Checking a proposed bound for an Ising model with transverse fields on some sites on a graph of six sites and seven bonds

Each site has a spin ½ with Pauli matrices X, Y, Z, and a string is a product of these. A bound on the lowest eigenvalue E₀ is claimed by adding the numbered lines. Is the proof sound, and is the claim true?
  (a) H = −Z₁Z₂ + Z₂Z₃ + Z₂Z₄ − Z₂Z₅ + Z₃Z₅ + Z₄Z₅ − Z₅Z₆ − X₂ − X₅
    (1) −X₂ − Z₁Z₂ ≥ −√2, as these anticommute
    (2) Z₂Z₃ ≥ −1
    (3) Z₂Z₄ ≥ −1
    (4) −X₅ − Z₂Z₅ ≥ −√2, as these anticommute
    (5) Z₃Z₅ ≥ −1
    (6) Z₄Z₅ ≥ −1
    (7) −Z₅Z₆ ≥ −1
    Claim: E₀ ≥ −5 − 2√2
  (b) H = Z₁Z₂ + Z₂Z₃ + Z₂Z₄ + Z₂Z₅ + Z₃Z₅ + Z₄Z₅ + Z₅Z₆ − 2X₅ − 2X₆
    (1) Z₂Z₃ + Z₂Z₅ + Z₃Z₅ ≥ −1, as the strings commute, and their product keeps the three terms from all being negative
    (2) Z₂Z₄ ≥ −1
    (3) −2X₅ + Z₄Z₅ ≥ −√5, as these anticommute
    (4) −2X₆ + Z₅Z₆ ≥ −√5, as these anticommute
    Claim: E₀ ≥ −2 − 2√5
  (c) H = −2Z₁Z₂ − Z₂Z₃ − 2Z₂Z₄ − 4Z₂Z₅ − 4Z₃Z₅ − 4Z₄Z₅ − 2Z₅Z₆ − 4X₂ − 3X₆
    (1) −Z₂Z₃ − 4Z₂Z₅ − 4Z₃Z₅ ≥ −7, as one term is frustrated
    (2) −4X₂ − 2Z₁Z₂ ≥ −2√5, as these anticommute
    (3) −2Z₂Z₄ ≥ −2
    (4) −4Z₄Z₅ ≥ −4
    (5) −3X₆ − 2Z₅Z₆ ≥ −√13, as these anticommute
    Claim: E₀ ≥ −13 − 2√5 − √13
  (d) H = Z₁Z₂ + Z₂Z₃ + Z₂Z₄ − 3Z₂Z₅ + Z₃Z₅ + Z₄Z₅ + Z₅Z₆ − 2X₁ − 4X₂ − X₃
    (1) Z₂Z₄ − 3Z₂Z₅ + Z₄Z₅ ≥ −3, as one term is frustrated
    (2) −2X₁ + Z₁Z₂ ≥ −√5, as these anticommute
    (3) −4X₂ + Z₂Z₃ ≥ −√17, as these anticommute
    (4) −X₃ + Z₃Z₅ ≥ −√2, as these anticommute
    (5) Z₅Z₆ ≥ −1
    Claim: E₀ ≥ −4 − √2 − √5 − √17

Proved bounds are rounded outwards (lower ones down, upper ones up). Percentages come from the rounded numbers as printed.

(a) Line by line:
(1) (−X₂ − Z₁Z₂)² = 2, so the minimum is −√2.
(2) (Z₂Z₃)² = 1, so the minimum is −1.
(3) (Z₂Z₄)² = 1, so the minimum is −1.
(4) (−X₅ − Z₂Z₅)² = 2, so the minimum is −√2.
(5) (Z₃Z₅)² = 1, so the minimum is −1.
(6) (Z₄Z₅)² = 1, so the minimum is −1.
(7) (−Z₅Z₆)² = 1, so the minimum is −1.
The left sides add up to H. So the proof is sound, and E₀ ≥ −5 − 2√2 ≥ −7.8285.

For an upper bound, take these blocks side by side (unnormalized, with Z = 1 on ↑):
  |↓↑↑⟩ + 7|↓↓↑⟩ on sites 1, 2 and 3, with ⟨X₂⟩ = 7/25, ⟨Z₂⟩ = ⟨Z₂Z₃⟩ = −24/25, ⟨Z₃⟩ = 1, ⟨Z₁Z₂⟩ = 24/25
  |↑↑↓⟩ + 7|↑↓↓⟩ on sites 4, 5 and 6, with ⟨Z₄⟩ = 1, ⟨X₅⟩ = 7/25, ⟨Z₅⟩ = ⟨Z₄Z₅⟩ = −24/25, ⟨Z₅Z₆⟩ = 24/25
A term's mean is the product of its parts' means in the blocks. This gives ⟨H⟩ = −24/25 − 24/25 − 24/25 − (−24/25)·(−24/25) − 24/25 − 24/25 − 24/25 − 7/25 − 7/25 = −7.2416.

Hence −7.8285 ≤ E₀ ≤ −7.2416, a gap of 8.1% of the trial energy's depth below the spectrum's mean (at 0). Numerically (uncertified) E₀ ≈ −7.2474, so the lower bound has over 99% of the slack.

(b) Line by line:
(1) (Z₂Z₃)(Z₂Z₅) = Z₃Z₅, so when the first two terms are negative the third is positive. The cheapest term to give up leaves −1.
(2) (Z₂Z₄)² = 1, so the minimum is −1.
(3) (−2X₅ + Z₄Z₅)² = 5, so the minimum is −√5.
(4) (−2X₆ + Z₅Z₆)² = 5, so the minimum is −√5.
The left sides add up to H − (Z₁Z₂), not to H. With the missing term bounded by its size, the argument proves only E₀ ≥ −1 − 1 − √5 − √5 − 1 = −3 − 2√5 ≥ −7.4722, against the claimed −2 − 2√5 ≈ −6.4721.

For an upper bound, take these blocks side by side:
  |↑↓↑⟩ on sites 1, 2 and 3, with ⟨Z₂⟩ = ⟨Z₁Z₂⟩ = ⟨Z₂Z₃⟩ = −1, ⟨Z₃⟩ = 1
  2|↑↑↑⟩ + 2|↑↑↓⟩ + 4|↑↓↑⟩ + 3|↑↓↓⟩ on sites 4, 5 and 6, with ⟨Z₄⟩ = 1, ⟨X₅⟩ = 28/33, ⟨Z₅⟩ = ⟨Z₄Z₅⟩ = −17/33, ⟨X₆⟩ = 32/33, ⟨Z₅Z₆⟩ = −7/33
This gives ⟨H⟩ = −1 − 1 − 1 + (−1)·(−17/33) − 17/33 − 17/33 − 7/33 − 2·(28/33) − 2·(32/33) = −81/11 ≤ −7.3636. That is below the claimed bound, so the claim is false.

Hence −7.4722 ≤ E₀ ≤ −7.3636, a gap of 1.5% of the trial energy's depth below the spectrum's mean (at 0). Numerically E₀ ≈ −7.3778, so the lower bound has 87% of the slack.

(c) Line by line:
(1) (−Z₂Z₃)(−Z₂Z₅) = Z₃Z₅, so when the first two terms are negative the third is negative too. The least value is −9, not −7.
(2) (−4X₂ − 2Z₁Z₂)² = 20, so the minimum is −2√5.
(3) (−2Z₂Z₄)² = 4, so the minimum is −2.
(4) (−4Z₄Z₅)² = 16, so the minimum is −4.
(5) (−3X₆ − 2Z₅Z₆)² = 13, so the minimum is −√13.
The left sides add up to H. With line (1) corrected, the argument proves only E₀ ≥ −9 − 2√5 − 2 − 4 − √13 = −15 − 2√5 − √13 ≥ −23.0777, against the claimed −13 − 2√5 − √13 ≈ −21.0777.

For an upper bound, take these blocks side by side:
  |↓↑⟩ + 5|↓↓⟩ on sites 1 and 2, with ⟨X₂⟩ = 5/13, ⟨Z₂⟩ = −12/13, ⟨Z₁Z₂⟩ = 12/13
  |↓↓⟩ on sites 3 and 5, with ⟨Z₃⟩ = ⟨Z₅⟩ = −1, ⟨Z₃Z₅⟩ = 1
  |↓⟩ on site 4, with ⟨Z₄⟩ = −1
  |↑⟩ + 2|↓⟩ on site 6, with ⟨X₆⟩ = 4/5, ⟨Z₆⟩ = −3/5
This gives ⟨H⟩ = −2·(12/13) − (−12/13)·(−1) − 2·(−12/13)·(−1) − 4·(−12/13)·(−1) − 4 − 4·(−1)·(−1) − 2·(−1)·(−3/5) − 4·(5/13) − 3·(4/5) = −1394/65 ≤ −21.4461. That is below the claimed bound, so the claim is false.

Hence −23.0777 ≤ E₀ ≤ −21.4461, a gap of 7.6% of the trial energy's depth below the spectrum's mean (at 0). Numerically E₀ ≈ −21.4544, so the lower bound has over 99% of the slack.

(d) Line by line:
(1) (Z₂Z₄)(−Z₂Z₅) = −Z₄Z₅, so when the first two terms are negative the third is negative too. The least value is −5, not −3.
(2) (−2X₁ + Z₁Z₂)² = 5, so the minimum is −√5.
(3) (−4X₂ + Z₂Z₃)² = 17, so the minimum is −√17.
(4) (−X₃ + Z₃Z₅)² = 2, so the minimum is −√2.
(5) (Z₅Z₆)² = 1, so the minimum is −1.
The left sides add up to H. With line (1) corrected, the argument proves only E₀ ≥ −5 − √5 − √17 − √2 − 1 = −6 − √2 − √5 − √17 ≥ −13.7734, against the claimed −4 − √2 − √5 − √17 ≈ −11.7734.

For an upper bound, take these blocks side by side:
  2|↑⟩ + 3|↓⟩ on site 1, with ⟨X₁⟩ = 12/13, ⟨Z₁⟩ = −5/13
  3|↑↓↑⟩ + |↓↓↑⟩ on sites 2, 4 and 5, with ⟨X₂⟩ = 3/5, ⟨Z₂⟩ = ⟨Z₂Z₅⟩ = 4/5, ⟨Z₅⟩ = 1, ⟨Z₂Z₄⟩ = −4/5, ⟨Z₄Z₅⟩ = −1
  |↑⟩ + 4|↓⟩ on site 3, with ⟨X₃⟩ = 8/17, ⟨Z₃⟩ = −15/17
  |↓⟩ on site 6, with ⟨Z₆⟩ = −1
This gives ⟨H⟩ = (−5/13)·(4/5) + (4/5)·(−15/17) − 4/5 − 3·(4/5) − 15/17 − 1 − 1 − 2·(12/13) − 4·(3/5) − 8/17 ≤ −11.8126. That is below the claimed bound, so the claim is false.

Hence −13.7734 ≤ E₀ ≤ −11.8126, a gap of 17% of the trial energy's depth below the spectrum's mean (at 0). Numerically E₀ ≈ −11.8397, so the lower bound has 99% of the slack.